Counting the bound states of the well 1/(1 + r)⁶

In the continuum in three dimensions, H = −∇² + V(r) (ħ = 1, mass ½), with V(r) = −1500/(1 + r)⁶. For E = 0, −100 and −300, limit the number N(ℓ) of levels below E with angular momentum ℓ, and the total Σ(2ℓ + 1)N(ℓ).

Limits and their constants are rounded outwards to the digits shown (lower ones down, upper ones up), before being turned into whole counts. The tables' limits and the percentages come from the printed numbers.

In t = ln r, N(ℓ) counts the levels of −d²/dt² − q below −λ², where λ = ℓ + ½ and q = r²(E − V). At E = 0, q = 1500r²/(1 + r)⁶, which peaks at r ≈ 0.50. As q ≤ 32.93 ≤ 6.5², only ℓ ≤ 5 can count (Hardy). Each nodal interval needs its own share of ∫q₊^p dt, where q₊ = max(q, 0) (Bargmann for p = 1, otherwise Glaser–Martin–Grosse–Thirring):
∫q₊ dt = 75, times 1/2, gives N ≤ 37.50/λ
∫q₊² dt = 18750/11 ≈ 1704.5, times 3/16, gives N ≤ 319.7/λ³
∫q₊⁴ dt ≈ 1290600, times 945/8192, gives N ≤ 148900/λ⁷
∫√q₊ dt = 5√15 ≈ 19.365, times 2/π, gives N ≤ 12.33, as V is monotonic (Calogero–Cohn)
Solvable wells in t, with y ∝ r^b, give both limits. Pöschl and Teller's c + Ay/(1 + y)² has ⌈(√(A + b²/4) − 2√(λ² − c))/b − ½⌉ levels. A negative count means none. Interval arithmetic proves:
(a) Aimed at ℓ = 4, y = (r/0.5)^(3/2) allows q ≥ −9.08 + 168y/(1 + y)², so N ≥ ⌈8.155 − 4√(λ² + 9.08)/3⌉.
(b) Aimed at ℓ = 0, y = (r/0.43)^(3/2) allows q ≥ −2.58 + 120y/(1 + y)², so N ≥ ⌈6.820 − 4√(λ² + 2.58)/3⌉.
(c) Aimed at ℓ = 4, y = (r/0.48)² allows q ≤ 6.52 + 112y/(1 + y)², so N ≤ ⌈4.816 − √(λ² − 6.52)⌉ for λ² > 6.52.
(d) Aimed at ℓ = 0, y = (r/0.43)² allows q ≤ 0.2 + 200y/(1 + y)², so N ≤ ⌈6.589 − √(λ² − 0.2)⌉.
The table has the three integral limits that depend on λ, which are to be rounded down, and the lettered ones, which are to be rounded up. Then come the range that all the limits prove, Calogero and Cohn's included, and the true N from a validated node count.
ℓ | p=1 | p=2 | p=4 | (a) | (b) | (c) | (d) | proved | N
0 | 75.0 | 2560 | 19100000 | 4.08 | 4.57 | none | 6.37 | 5–7 | 6
1 | 25.0 | 94.8 | 8720 | 3.66 | 3.88 | none | 5.16 | 4–6 | 5
2 | 15.0 | 20.5 | 244 | 2.93 | 2.85 | none | 4.13 | 3–5 | 4
3 | 10.8 | 7.46 | 23.2 | 1.99 | 1.68 | 2.43 | 3.12 | 2–3 | 3
4 | 8.34 | 3.51 | 3.99 | 0.93 | 0.44 | 1.12 | 2.12 | 1–2 | 2
5 | 6.82 | 1.93 | 0.98 | −0.21 | −0.82 | −0.05 | 1.11 | 0 | 0
The total, 80, is bracketed by 5 + 12 + 15 + 14 + 9 = 55 and 7 + 18 + 25 + 21 + 18 = 89. For ℓ ≤ 5, Bargmann alone allows 433, and all the integrals 184. Numerically, as λ rises from ½, N drops at λ ≈ 0.8107, 1.8182, 2.7545, 3.6457, 4.5050 and 5.3398. These have Σλ ≈ 18.8739 and Σλ³ ≈ 319.583, which are 50% and 99.96% of their Lieb–Thirring limits, 37.50 and 319.7.

At E = −100, q = 100r²(15/(1 + r)⁶ − 1), which peaks at r ≈ 0.30 and vanishes at 0.570. As q ≤ 18.98 ≤ 4.5², only ℓ ≤ 3 can count. The integrals are about 28.484, 379.29, 96574 and 9.5328, so N ≤ 14.25/λ, 71.12/λ³, 11150/λ⁷ and 6.07.
Morse's c + A(2y − y²) has ⌈(√A − √(λ² − c))/|b| − ½⌉ levels.
(a) Aimed at ℓ = 2, y = r/0.3 allows q ≥ −6.5 + 25(2y − y²), so N ≥ ⌈4.500 − √(λ² + 6.5)⌉.
(b) Aimed at ℓ = 0, y = (r/0.32)^(5/4) allows q ≥ −0.85 + 18(2y − y²), so N ≥ ⌈2.894 − 4√(λ² + 0.85)/5⌉.
(c) Aimed at ℓ = 2, y = (r/0.26)³ allows q ≤ 3.81 + 72y/(1 + y)², so N ≤ ⌈2.373 − 2√(λ² − 3.81)/3⌉ for λ² > 3.81.
(d) Aimed at ℓ = 0, y = (r/0.26)² allows q ≤ 0.03 + 80y/(1 + y)², so N ≤ ⌈4.000 − √(λ² − 0.03)⌉.
ℓ | p=1 | p=2 | p=4 | (a) | (b) | (c) | (d) | proved | N
0 | 28.5 | 569 | 1430000 | 1.90 | 2.05 | none | 3.54 | 3–4 | 3
1 | 9.50 | 21.1 | 653 | 1.54 | 1.48 | none | 2.52 | 2–3 | 2
2 | 5.70 | 4.56 | 18.3 | 0.92 | 0.76 | 1.34 | 1.51 | 1–2 | 1
3 | 4.08 | 1.66 | 1.74 | 0.16 | −0.01 | 0.44 | 0.51 | 1 | 1
The total, 21, is bracketed by 3 + 6 + 5 + 7 = 21 and 4 + 9 + 10 + 7 = 30.

At E = −300, q = 300r²(5/(1 + r)⁶ − 1), which peaks at r ≈ 0.18 and vanishes at 0.308. As q ≤ 8.29 ≤ 3.5², only ℓ ≤ 2 can count. The integrals are about 11.013, 63.001, 3026.4 and 5.7048, so N ≤ 5.507/λ, 11.82/λ³, 349.2/λ⁷ and 3.64.
(a) Aimed at ℓ = 0, y = (r/0.19)^(3/2) allows q ≥ −0.13 + 8(2y − y²), so N ≥ ⌈1.385 − 2√(λ² + 0.13)/3⌉.
(b) Aimed at ℓ = 2, y = r/0.18 allows q ≤ 0.09 + 8.2(2y − y²), so N ≤ ⌈2.364 − √(λ² − 0.09)⌉.
(c) Aimed at ℓ = 0, y = (r/0.14)^(5/2) allows q ≤ 0.12 + 40y/(1 + y)², so N ≤ ⌈2.079 − 4√(λ² − 0.12)/5⌉.
ℓ | p=1 | p=2 | p=4 | (a) | (b) | (c) | proved | N
0 | 11.1 | 94.6 | 44700 | 0.97 | 1.97 | 1.80 | 1–2 | 2
1 | 3.68 | 3.51 | 20.5 | 0.35 | 0.90 | 0.92 | 1 | 1
2 | 2.21 | 0.76 | 0.58 | −0.30 | −0.11 | 0.10 | 0 | 0
The total, 5, is bracketed by 1 + 3 = 4 and 2 + 3 = 5.